⁶⁰Ni in the p3/2–f5/2–p1/2–g9/2 shell model with a Gaussian force, spin 0

⁶⁰Ni is modelled as four neutrons outside an inert ⁵⁶Ni core, in the finite basis of the orbits 1p3/2, 0f5/2, 1p1/2 and 0g9/2 at ε = 0, 0.8, 1.1 and 3.5 MeV. They interact only through the force v exp(−r₁₂²/(0.6 b)²), for oscillator orbitals of length b, with v = −60 MeV in spin singlets and 0 MeV in triplets. Bound E, the lowest of the 28 levels with spin I = 0 and either parity.

Bounds are rounded outwards (lower ones down, upper ones up). Gaps come from the printed numbers.

Some diagonal elements of the interaction V, in MeV:
p3/2–p3/2, J = 0, 2: −1.30, −0.34
p3/2–f5/2, J = 1…4: 0, −0.12, −0.02, −0.45
p3/2–p1/2, J = 1, 2: 0, −0.69
f5/2–f5/2, J = 0, 2, 4: −1.32, −0.36, −0.16
f5/2–p1/2, J = 2, 3: −0.42, −0.02
p1/2–p1/2, J = 0: −0.65
Between J = 0 pairs in p3/2, f5/2, p1/2, g9/2, V ≈ [−1.30, −0.56, −0.92, −0.72; −0.56, −1.32, −0.40, −1.32; −0.92, −0.40, −0.65, −0.51; −0.72, −1.32, −0.51, −1.54].

Average over all determinants of (p3/2)⁴. Pair counts times means of the unrounded V are 6·(−0.503) for p3/2–p3/2. With Σε = 0, this centroid, taken without regard to spin, is −3.02.

H is the sum over 6 pairs of V + (ε₁ + ε₂)/3, whose lowest eigenvalues are at least −2.701 (J = 0⁺), −1.006 (J = 2⁺), −0.661 (J = 0⁺) and −0.259 (J = 4⁺). So E ≥ 6·(−2.701) ≥ −16.21. By Yang's bound one pair state holds at most 4·20/(2·22) = 20/11 pairs, so filling the multiplets gives E ≥ (20/11)·(−2.701) + (46/11)·(−1.006) ≥ −9.12.

Minimizing ⟨H⟩ over two-body density matrices that obey necessary conditions gives a lower bound. Coupled to good angular momentum, the matrix has 65 entries, with ⟨I²⟩ = 0. D, Q and G require ⟨O†O⟩ ≥ 0 for O = aa, a†a† and a†a, and T1 and T2 require ⟨O†O + OO†⟩ ≥ 0 for a†a†a† and a†a†a, in blocks labelled by the rank and parity of O. Where a row's optimum clearly violates a block not yet imposed, one is named.
conditions | blocks, largest size | E ≥ | gap | violated eigenvalue | time
D | 13, 6 | −12.1693 | 227% | G(1⁺): −0.92 | 20 ms
DQ | 26, 6 | −12.1693 | 227% | G(1⁺): −0.92 | 30 ms
DG | 29, 9 | −4.1915 | 1.5% | T2(1/2⁻): −0.015 | 70 ms
DQG | 42, 9 | −4.1915 | 1.5% | T2(1/2⁻): −0.015 | 80 ms
+T1 | 63, 16 | −4.1915 | 1.5% | T2(1/2⁻): −0.015 | 0.2 s
+T2 | 88, 50 | −4.1464 | 0.18% | – | 2 s
From above, seniority 0 (9 states, 6 ms) gives −4.1307 and diagonalization in the better parity sector (365 states, 20 ms) gives −4.1402. So −4.1464 ≤ E ≤ −4.1402 MeV, with the lower bound from the +T2 row, whose own certificate isn't printed. Gaps to that upper bound are shares of 3.53 MeV, the depth of V's lowest eigenvalue.

In the trial state, the DQG certificate's squares make up its gap of 0.0513 MeV (D 66%, G 34%). Of its 16 G blocks, these matter most. Listed, from unrounded values, are the lowest eigenvalue at the DQ optimum, the MeV lost if the block is dropped, its squares' value in the trial state, and the main transitions in its leading square (where that is well determined).
block | eigenvalue | loss | value | transitions
(1⁺) | −0.92 | 2.1 | 0.01 | –
(3⁺) | −0.92 | 0.048 | 0.002 | 95% g9/2→g9/2
(3⁻) | −0.09 | 0.012 | 0.001 | 60% g9/2→p3/2, 35% g9/2→f5/2, 4% f5/2→g9/2
(2⁺) | −0.78 | 0.0098 | 0.01 | 48% p1/2→p3/2, 20% f5/2→p1/2, 14% f5/2→p3/2

The orbits' occupations (uncertified), and the number of pairs in the fullest J = 0 state:
optimum | p3/2 | f5/2 | p1/2 | g9/2 | pairs
DQ | 1.83 | 0.96 | 0.66 | 0.55 | 4.95
DQG | 2.92 | 0.59 | 0.39 | 0.11 | 1.42
+T1 | 2.92 | 0.59 | 0.39 | 0.11 | 1.42
+T2 | 2.91 | 0.60 | 0.38 | 0.11 | 1.43
seniority 0 | 2.90 | 0.59 | 0.40 | 0.11 | 1.43
diagonalization | 2.92 | 0.58 | 0.40 | 0.10 | 1.42

The lowest level of each of these spins, with the same H, has these two lower bounds and upper bound:
I | DQG | +T2 | E ≤
0 | −4.20 | −4.15 | −4.14
2 | −4.00 | −3.88 | −2.47
4 | −3.37 | −3.14 | −1.94
6 | −2.17 | −1.87 | −0.31
8 | −0.46 | −0.04 | 2.30
10 | 1.76 | 2.36 | 3.04
Above the I = 0 level, I = 2 lies at 0.26 to 1.68, I = 4 lies at 1.00 to 2.21 and I = 6 lies at 2.27 to 3.84 MeV, and I = 8 and 10 lie above it too.